A particle in a polyiamond of 40 triangles

·· ·· ·· ▲A ·· ▲B ·· ··
▲C ▼D ▲E ▼F ▲G ▼H ▲I ··
▼J ▲K ▼L ▲M ▼N ▲O ▼P ▲Q
▲R ▼S ▲T ▼U ▲V ▼W ▲X ▼Y
▼Z ▲a ▼b ▲c ▼d ▲e ▼f ▲g
▲h ▼i ▲j ▼k ▲l ▼m ▲n ··

These equilateral triangles of side 1 are joined along their common edges. Bound the lowest eigenvalue λ₁ of the continuum −∇² with hard walls. Then enclose the next levels.

Bounds are rounded outwards (lower ones down, upper ones up), and the tabulated levels μ are rounded down. Gaps and ratios come from the printed bounds.

The area is 10√3, so Faber–Krahn gives λ₁ ≥ 1.048. Along the three lattice directions, chord lengths ℓ are at most (6, 5, 4) in G, M, N, T, U and b; (5, 5, 4) in O, V, W, c, d and k; (5, 4, 4) in E, F, K, L, S, X, e, f, l and m. Each chord costs at least π²/ℓ², |∇ψ|² is 2/3 of the three squared derivatives' sum, and no triangle, listed or not, has a smaller Σ1/ℓ² than the first, so λ₁ ≥ (2π²/3)(1/36 + 1/25 + 1/16) ≥ 0.8571.

Crouzeix–Raviart functions are linear on each triangle and match only at edge midpoints. Their lowest level μ obeys μu = 16u − 4s, where s sums u over the other edges of an edge's two triangles. By Collatz–Wielandt, the largest s/u for any positive u on the 50 inner edges bounds μ from below:

edge | u | s | s/u ≤
AF | 23 | 41 + 45 = 86 | 3.740
BH | 17 | 40 + 23 = 63 | 3.706
CD | 11 | 12 + 29 = 41 | 3.728
CJ | 12 | 11 + 33 = 44 | 3.667
DE | 29 | 11 + 41 + 55 = 107 | 3.690
EF | 41 | 23 + 29 + 55 + 45 = 152 | 3.708
EL | 55 | 29 + 41 + 58 + 76 = 204 | 3.710
FG | 45 | 23 + 41 + 40 + 64 = 168 | 3.734
GH | 40 | 17 + 45 + 64 + 23 = 149 | 3.725
GN | 64 | 45 + 40 + 81 + 73 = 239 | 3.735
HI | 23 | 17 + 40 + 28 = 85 | 3.696
IP | 28 | 23 + 54 + 27 = 104 | 3.715
JK | 33 | 12 + 58 + 53 = 123 | 3.728
KL | 58 | 55 + 33 + 53 + 76 = 217 | 3.742
KS | 53 | 33 + 58 + 38 + 68 = 197 | 3.717
LM | 76 | 55 + 58 + 81 + 90 = 284 | 3.737
MN | 81 | 64 + 76 + 90 + 73 = 303 | 3.741
MU | 90 | 76 + 81 + 87 + 93 = 337 | 3.745
NO | 73 | 64 + 81 + 54 + 74 = 273 | 3.740
OP | 54 | 28 + 73 + 74 + 27 = 202 | 3.741
OW | 74 | 73 + 54 + 85 + 65 = 277 | 3.744
PQ | 27 | 28 + 54 + 17 = 99 | 3.667
QY | 17 | 27 + 35 = 62 | 3.648
RS | 38 | 53 + 18 + 68 = 139 | 3.658
RZ | 18 | 38 + 28 = 66 | 3.667
ST | 68 | 53 + 38 + 87 + 74 = 252 | 3.706
TU | 87 | 90 + 68 + 74 + 93 = 325 | 3.736
Tb | 74 | 68 + 87 + 54 + 68 = 277 | 3.744
UV | 93 | 90 + 87 + 85 + 85 = 347 | 3.732
VW | 85 | 74 + 93 + 85 + 65 = 317 | 3.730
Vd | 85 | 93 + 85 + 73 + 67 = 318 | 3.742
WX | 65 | 74 + 85 + 35 + 47 = 241 | 3.708
XY | 35 | 17 + 65 + 47 = 129 | 3.686
Xf | 47 | 65 + 35 + 49 + 26 = 175 | 3.724
Za | 28 | 18 + 54 + 31 = 103 | 3.679
ab | 54 | 74 + 28 + 31 + 68 = 201 | 3.723
ai | 31 | 28 + 54 + 14 + 20 = 116 | 3.742
bc | 68 | 74 + 54 + 73 + 53 = 254 | 3.736
cd | 73 | 85 + 68 + 53 + 67 = 273 | 3.740
ck | 53 | 68 + 73 + 27 + 28 = 196 | 3.699
de | 67 | 85 + 73 + 49 + 43 = 250 | 3.732
ef | 49 | 47 + 67 + 43 + 26 = 183 | 3.735
em | 43 | 67 + 49 + 24 + 18 = 158 | 3.675
fg | 26 | 47 + 49 = 96 | 3.693
hi | 14 | 31 + 20 = 51 | 3.643
ij | 20 | 31 + 14 + 27 = 72 | 3.600
jk | 27 | 53 + 20 + 28 = 101 | 3.741
kl | 28 | 53 + 27 + 24 = 104 | 3.715
lm | 24 | 43 + 28 + 18 = 89 | 3.709
mn | 18 | 43 + 24 = 67 | 3.723

So μ ≥ 16 − 4×337/90 = 46/45, from MU. Liu's bound 1/λ₁ ≤ 1/μ + (0.1893h)² allows for what such functions miss on triangles of side h. With h = 1 it gives λ₁ ≥ 0.9861. From above, take a continuous piecewise linear ψ with these values on the lattice with h = 1/2, where dots lie on the wall:

                 ·       ·
               ·   ·   ·   ·
     ·   ·   ·   3   ·   2   ·
   ·   3   5   7   7   7   4   ·
 ·   3   7  11  13  12  10   6   ·
   ·   6  12  16  17  15  11   6   ·
     ·  10  16  19  19  16  10   4   ·
   ·   7  14  19  20  18  13   6   ·
 ·   4  10  16  18  18  14   8   ·
   ·   6  11  14  15  13   8   3   ·
     ·   6   9  11  10   7   ·   ·   ·
   ·   2   4   5   6   4   2   ·
 ·   ·   ·   ·   ·   ·   ·   ·   ·

With Σψ² = 7518 and Σψψ′ = 20821 over neighbouring pairs, λ₁ ≤ 32(22554 − 20821)/(22554 + 20821) ≤ 1.279. On finer meshes, the same two methods give:

h | edges | μ | lower | upper | gap/upper | time
1/2 | 220 | 1.162 | 1.150 | 1.269 | 9.4% | 10 ms
1/4 | 920 | 1.1902 | 1.187 | 1.229 | 3.4% | 20 ms
1/8 | 3760 | 1.200 | 1.199 | 1.215 | 1.3% | 60 ms
1/16 | 15200 | 1.20455 | 1.2043 | 1.2100 | 0.47% | 1.2 s (also bounding λ₂ to λ₉)

The finest mesh also proves λ₂ ≥ ρ = 2.74. For a normalized trial state u of energy Λ < ρ and a field σ with div σ = −Λu, let η² = ∫|σ − ∇u|². Lehmann–Goerisch gives 1/λ₁ ≤ 1/Λ + ρη²/(Λ²(ρ − Λ)).

degree | triangles | η² | lower | upper Λ | gap/upper | time
2 | 160 | 0.010 | 1.196 | 1.2144 | 1.5% | 10 ms
4 | 160 | 0.0024 | 1.2043 | 1.20862 | 0.36% | 20 ms
2 | 280, graded | 0.00141 | 1.2058 | 1.2084 | 0.22% | 20 ms
4 | 400, graded | 1.14×10⁻⁵ | 1.207118 | 1.207139 | 0.0017% | 50 ms

With λ₆ ≥ 6.49 and five trial states of degree 4, the matrix form of the same bound gives:

level | Liu, h = 1/16 | lower | upper | upper over λ₁'s
2 | 2.749 | 2.75646 | 2.75656 | 2.28
3 | 3.287 | 3.29511 | 3.29520 | 2.73
4 | 5.061 | 5.07614 | 5.07655 | 4.21
5 | 5.231 | 5.24770 | 5.24827 | 4.35